Quantum free energy of a crystal with the rock-salt structure at T = 1/10

An infinite crystal has lattice vectors (0, 1, 1), (1, 0, 1) and (1, 1, 0), with A of mass 1 at (0, 0, 0) and B of mass 3 at (1, 0, 0). Each pair along a unit vector n has energy ½κ(n·(u − u′))² in its displacements, with κ = 3 at distance 1 and κ = 2 at distance √2. With ħ and Boltzmann's constant 1, bound W, the excess of the quantum over the classical free energy per mode.

Bounds are rounded outwards (lower ones down, upper ones up), and the gaps between them come from the printed numbers.

W is the mean of g = T ln(sinh y/y), y = 5√x, over the eigenvalues x = ω² of D, the matrix of force constants with each row divided by the mass of its site. As a sum of T ln(1 + x/ν²) over Matsubara frequencies ν, g(x) has derivatives of alternating sign. Since (a − b)² ≤ 2a² + 2b² for each spring, x is at most twice the highest ω² of one atom with the rest clamped, so x ≤ 28.

Site A has six springs of 3 to mass 3 and twelve springs of 2 to mass 1, so its own block of D has eigenvalues 14, 14, 14 and it adds to tr D² 3×14² + 6×3 + 12×4 = 654.
Site B has six springs of 3 to mass 1 and twelve springs of 2 to mass 3, so its own block of D has eigenvalues 14/3, 14/3, 14/3 and it adds to tr D² 3×(14/3)² + 6×3 + 12×4/9 = 266/3.

For k = 0, 1, …, the moments mₖ = ⟨xᵏ⟩ begin 1, 28/3, 1114/9, 17528/9, 2704310/81, 146231368/243, 8175955084/729. The means of (28 − x)xᵏ begin 56/3, 1238/9, 13664/9, 1712746/81, 80930672/243, 4107479828/729.

A Gauss, Radau or Lobatto rule replaces the spectrum by a few weighted nodes with the same moments up to order K, fixing none, one or both ends of x's range as nodes. The others are the roots of a polynomial that is orthogonal under the weight which vanishes at those ends. The rule integrates a Hermite interpolant of g, whose remainder has one sign, so rules with a node at 0 give lower bounds and the others upper bounds.
K = 1: Lobatto gives (2/3) g(0) + (1/3) g(28), so W ≥ 0.749.
   Gauss gives g(28/3), so W ≤ 1.186.
K = 2: Radau gives (165/557) g(0) + (392/557) g(557/42), so W ≥ 1.028.
   Radau gives 0.9048 g(619/84) + (165/1733) g(28) ≈ 0.9294 + 0.2141, so W ≤ 1.144.
K = 3: Lobatto gives 0.2216 g(0) + 0.7347 g(6832/619) + 0.04372 g(28) ≈ 0 + 0.963 + 0.098, so W ≥ 1.061.
   Gauss, from the roots of 1485x² − 32088x + 115678, gives 0.6180 g(4.573) + 0.38199 g(17.035) ≈ 0.4715 + 0.6462, so W ≤ 1.118.
K = 4: Radau, from the roots of 520551x² − 12856578x + 61881071, gives 0.1021 g(0) + 0.60025 g(6.551) + 0.29764 g(18.15) ≈ 0 + 0.5735 + 0.5223, so W ≥ 1.095.
   Radau, from the roots of x² − 19.734x + 64.087, gives 0.5596 g(4.099) + 0.4279 g(15.64) + 0.01246 g(28) ≈ 0.398 + 0.689 + 0.028, so W ≤ 1.115.

Gaps are relative to the last row's midpoint, W ≈ 1.11, and some odd K are skipped.
K | W ≥ | W ≤ | gap/W
5 | 1.101 | 1.113 | 1.1%
6 | 1.1079 | 1.1119 | 0.36%
7 | 1.1087 | 1.1113 | 0.23%
8 | 1.1098 | 1.1112 | 0.13%
10 | 1.11039 | 1.11089 | 0.045%
12 | 1.11058 | 1.11081 | 0.021%
These rules and 12 exact moments took 0.5 s. The Wigner–Kirkwood series begins with about 3.88889 − 42.9784 + 1073.39 − 34501.6 ≈ −33467, with growing terms. Over a range of T, K = 8 gives:
T | W ≥ | W ≤
2/5 | 0.675391 | 0.675403
1/5 | 0.92011 | 0.92044
1/10 | 1.1098 | 1.1112
1/20 | 1.2387 | 1.2412
1/40 | 1.3202 | 1.3235

Doubling the mass of every A changes the moments to 1, 35/6, 743/18, 2975/9, 465703/162, …, and K = 12 then gives 0.85956 ≤ W′ ≤ 0.85962. The reduced isotopic partition-function ratio r per A has ln r = 6(W − W′)/T, so 15.057 ≤ ln r ≤ 15.075, where Bigeleisen and Mayer's first-order formula gives 87.5.